Rotational levels of ²⁷Al¹²⁷I up to J = 80

For the ¹Σ⁺ state of ²⁷Al¹²⁷I, let ρ = r/(2.556 Å) > 0 be the scaled bond length and z = 1 − 1/ρ. At rotational quantum number J, in cm⁻¹,

H_J = 0.116(−d²/dρ² + J(J + 1)/ρ²) + V, V = 217700z² − 238000z³ − 87000z⁴ − 448000z⁵ + 7900000z⁶.

The constant B = 0.116 belongs to the reduced mass 22.251 u. V was fitted to CCSD(T)/def2-TZVPP energies from 2.32 to 2.96 Å (rms error 0.7 cm⁻¹ about its unrounded minimum) and made to keep a single well outside that range; the rounded numbers define H_J.

Bound the lowest eigenvalue E(J) for J ≤ 80, and the rotational constant B₀ = 0.116⟨1/ρ²⟩ of the J = 0 state. All claims are about this model, not about experiment.

Bounds, including the coefficients of linear ones, the range of B₀'s percentage change and any figure marked "at least", are rounded outwards (lower ones down, upper ones up). Gaps and percentages come from the printed numbers.

By Sturm's theorem V ≥ 175180(z − 0.00021)² − 0.04 for all z < 1. The right side is Kratzer's potential, 175180/ρ² − 350286.4/ρ + 175106.4. Its 1/ρ² term joins the centrifugal one, leaving a Coulomb problem at any J. With g = 175180/0.116 = 1510172.41 and n = ½ + √(g + (J + ½)²),

E(J) ≥ 175180·0.99979²·(1 − g/n²) − 0.04.

At J = 0, n = 1229.390827 and E ≥ 142.3; at J = 80, n = 1232.024528 and E ≥ 889.6. The curve 174000z², also under V and with its own g = 1500000.00, gives a lower bound β on the next level when n is raised by 1.

Trial functions ρ^p exp(−bρ) have rational moments. For J = 0 take p = 1368.8 and b = 1367, so that (2737.6 − k)⟨zᵏ⁺¹⟩ = (3.6 − 2k)⟨zᵏ⟩ + k⟨zᵏ⁻¹⟩ and ⟨z⟩ = 0.00132, ⟨z²⟩ = 0.000366186, ⟨z³⟩ = 9.079×10⁻⁷, ⟨z⁴⟩ = 4.01×10⁻⁷, ⟨z⁵⟩ = 6.83×10⁻¹⁰ and ⟨z⁶⟩ = 7.32×10⁻¹⁰. The kinetic energy is 0.116·1367²/2736.6 = 79.2107 and ⟨V⟩ = 79.7186 − 0.2161 − 0.0349 − 0.0003 + 0.0058. The sum ε, rounded up below, is an upper bound, and with the variance σ² Temple's lower bound is ε − σ²/(β − ε).

J | Kratzer's bound | p | b | ε | σ² | β | Temple's bound
0 | 142.3 | 1368.8 | 1367 | 158.684 | 16.9 | 425.4 | 158.620
20 | 191.0 | 1369.1 | 1367 | 207.282 | 16.8 | 473.9 | 207.217
40 | 332.1 | 1368 | 1365 | 348.321 | 16.8 | 614.7 | 348.257
60 | 565.2 | 1364.5 | 1360 | 581.441 | 17.0 | 847.4 | 581.376
80 | 889.6 | 1363.54 | 1357 | 906.040 | 16.8 | 1171.1 | 905.976

At J = 80 the gap between the bounds, relative to the rotational energy 747.4, is 2.2% with Kratzer's curve (200 ms) and 0.0086% with Temple's (60 ms, given β). Mixing in the powers ρ^(p−2) to ρ^(p+2) gives [906.022085, 906.022104], or 2.5×10⁻⁶% (3 ms, given β, p and b), and with ρ^(p−4) to ρ^(p+4) the gap is 1.3×10⁻⁷% (7 ms). Those nine functions give 158.666174 ≤ E(0) ≤ 158.666175, 207.263363 ≤ E(20) ≤ 207.263364, 348.302885 ≤ E(40) ≤ 348.302886, 581.422489 ≤ E(60) ≤ 581.422490 and 906.022100 ≤ E(80) ≤ 906.022101.

H_J is linear in λ = J(J + 1), so E is a minimum of linear functions and concave in λ. It lies above the chord from λ = 0 to 6480, and below the line given by the J = 0 trial function, whose ⟨1/ρ²⟩ is 2734²/(2737.6·2736.6). For all 81 values of J at once,

158.666 + 0.115332λ ≤ E(J) ≤ 158.684 + 0.115738λ.

At J = 40 (λ = 1640) this reads 347.81048 ≤ E ≤ 348.49432. The chord loses 0.49 there, against 16 for Kratzer's curve.

B₀ is the slope at λ = 0, so it lies between the slopes of the chords on either side. The operator is just as well defined for the unphysical λ = ±¼. Thirteen functions give E ≥ 158.6372413919 at λ = −¼, E ≤ 158.6661747871 at 0 and E ≥ 158.6951081744 at ¼, so 0.115733549 ≤ B₀ ≤ 0.115733581. Zero-point motion thus changes the rotational constant of ²⁷Al¹²⁷I by −0.2297% to −0.2296%. Dunham's first-order estimate, with ω = 2√(0.116·217700) and a₁ = −238000/217700 − 2, is B + 3B²(1 + a₁)/ω = 0.115734130, too high by at least 5.4×10⁻⁷.

Concavity also makes the rigid rotor E(0) + B₀λ an upper bound. Its certified excess, beside the usual centrifugal estimate (0.116²/217700)λ², is:

J | excess | estimate
20 | [0.010900, 0.010917] | 0.0109033
40 | [0.166308, 0.166363] | 0.1662437
60 | [0.82847, 0.82860] | 0.827980
80 | [2.59747, 2.59768] | 2.59542

At J = 80 the estimate is too low by at least 0.0020.

Gaps and ratios use the printed bounds unless stated. Intermediate decimals and uncertified values are each rounded from full precision.